O(4) quantum rotors on the triangular tube

Each site of the infinite triangular tube (three legs, joined by a triangle of rungs at every step) has a unit vector n with 4 components, whose squared angular momentum L² has levels l(l + 2). A site has 2 leg bonds and 2 rung bonds.
H = ½ Σ L_i² − Σ_leg n_i·n_j − Σ_rung n_i·n_j.
Bound the ground-state energy per site, e.

Bounds are rounded outwards (lower ones down, upper ones up). Gaps come from the printed bounds.

Write the coupling as −2n·γn, where the matrix γ has 1/4 on leg bonds and 1/4 on rung bonds. Then −1 ≤ γ ≤ 1, and dropping L² gives e ≥ −2. Next give each bond the share |γ_ij| of its ends' kinetic energy. Its ground state is rotation invariant, and there it is |γ_ij| times the pendulum L² − 4 cos θ, with cos θ = n_i·n_j, which is tridiagonal on the zonal harmonics C_l, since cos θ C_l = ((l + 2)C_(l+1) + l C_(l−1))/(2l + 2). Its off-diagonal entries are negative, so putting any positive numbers in place of the C_l bounds it by the least ratio of a row's value to its C_l. Successive ratios C_l/C_(l−1) = 0.275, 0.152, 0.111, 1, 1, … give at least −1.101. The shares add up to ½ per site, so e ≥ −0.551.

Completing a square gives L_i² ≥ div F_i − F_i² for any tangent field F_i. For a matrix B = b(γ), let F_i be the part of (Bn)_i tangent to the sphere, and s = n_i·(Bn)_i. Then L_i² ≥ 3(B_ii − s) + s² − (Bn)_i², and s² − 3s ≥ −9/4. What is left of H is a quadratic form in unit vectors, which its extreme eigenvalue bounds, so
e ≥ (3/2) tr b − 9/8 − ½ max(b² + 4γ),
with the trace taken per site and the maximum over −1 ≤ γ ≤ 1. Closed walks, with steps u = 1/4 and v = 1/4, give tr γ² = 2u² + 2v² = 1/4, tr γ³ = 2v³ = 1/32, tr γ⁴ = 6u⁴ + 24u²v² + 6v⁴ = 9/64, tr γ⁵ = 40u²v³ + 10v⁵ = 25/512 and tr γ⁶ = 20u⁶ + 180u⁴v² + 180u²v⁴ + 22v⁶ = 201/2048, while tr γ = 0.
b = 2 − γ has tr b = 2 and b² + 4γ = 4 + γ² ≤ 5, so e ≥ −0.625.
b = 2.08 − 1.06γ − 0.4γ² has tr b = 1.98 and b² + 4γ = 4.3264 − 0.4096γ − 0.5404γ² + 0.848γ³ + 0.16γ⁴ ≤ 4.385, so e ≥ −0.348.
b = 2.066 − 0.979γ − 0.369γ² − 0.199γ³ has tr b ≈ 1.96753 and b² + 4γ = 4.268356 − 0.045228γ − 0.566267γ² − 0.099766γ³ + 0.525803γ⁴ + 0.146862γ⁵ + 0.039601γ⁶ ≤ 4.2694, so e ≥ −0.309.
The spherical model's b = √(4.0695 − 4γ) has tr b ≥ 1.9246 by Gauss quadrature, so e ≥ −0.273.

From above, independent rotors with |ψ|² = exp(κ cos θ) have ⟨cos θ⟩ = m(κ) = I₂(κ)/I₁(κ) and energy (3/8)κm − 2m². At κ = 2, m = 0.4331 and e ≤ −0.050. Let h = 4γn. The Jastrow state |ψ|² = exp(½β Σ n·h) has, by parts, the energy ((3/8)β − ½)⟨n·h⟩. Take β = 0.55. Given the neighbours, n·h has the mean |h|m(β|h|). As m(x)/x falls, |h| ≤ 4, and ⟨h²⟩ ≥ 4 by Griffiths' inequality, ⟨n·h⟩ ≥ m(2.2) ≥ 0.4644, and e ≤ −0.136. Let |ψ|² be the distribution of the directions of Gaussian vectors, each component with covariance R = (4 + 0.5 − 4γ)^(−1/2). Their correlation ρ ≥ 0.1708 and 0.1964 across bonds gives ⟨n_i·n_j⟩ = (9π/32)ρ ₂F₁(½, ½; 3; ρ²) ≥ 0.1512 and 0.1740. The kinetic energy is ⅛ of the Fisher information under rotations, which forgetting the lengths can't raise. So it is at most (3/2)(R_ii (R⁻¹)_ii − 1) ≤ 0.1766, and e ≤ 0.1766 − 0.1512 − 0.1740 ≤ −0.148.

The table collects the lower bounds, by the degree of b. Gaps to −0.148 are relative to the best trial state's |e|, 0.148.
method | e ≥ | gap | seconds
single bonds | −0.551 | 272% | –
degree 1 | −0.625 | 322% | 0.007
degree 2 | −0.348 | 135% | 0.008
degree 3 | −0.309 | 109% | 0.01
degree 5 | −0.284 | 92% | 0.02
degree 8 | −0.276 | 86% | 0.05
square root | −0.273 | 84% | 0.3
So −0.273 ≤ e ≤ −0.148. Second-order perturbation theory gives −(1 + 1)/12 ≈ −0.167, which isn't excluded. Spin waves give −2 + 3/2 × 1.900 ≈ 0.85, above a trial state.

With the coupling scaled, and the better lower bound's gap relative to the size of the upper bound:
factor | e ≥ (bonds) | e ≥ (square root) | e ≤ | state | gap
1/8 | −0.01038 | −0.00354 | −0.00259 | Jastrow | 37%
1/4 | −0.0410 | −0.0144 | −0.0102 | Jastrow | 41%
1/2 | −0.1571 | −0.0607 | −0.0390 | Jastrow | 56%
2 | −1.67 | −1.10 | −0.74 | product | 49%
4 | −4.43 | −3.43 | −2.96 | product | 16%
16 | −24.20 | −21.73 | −20.95 | product | 3.7%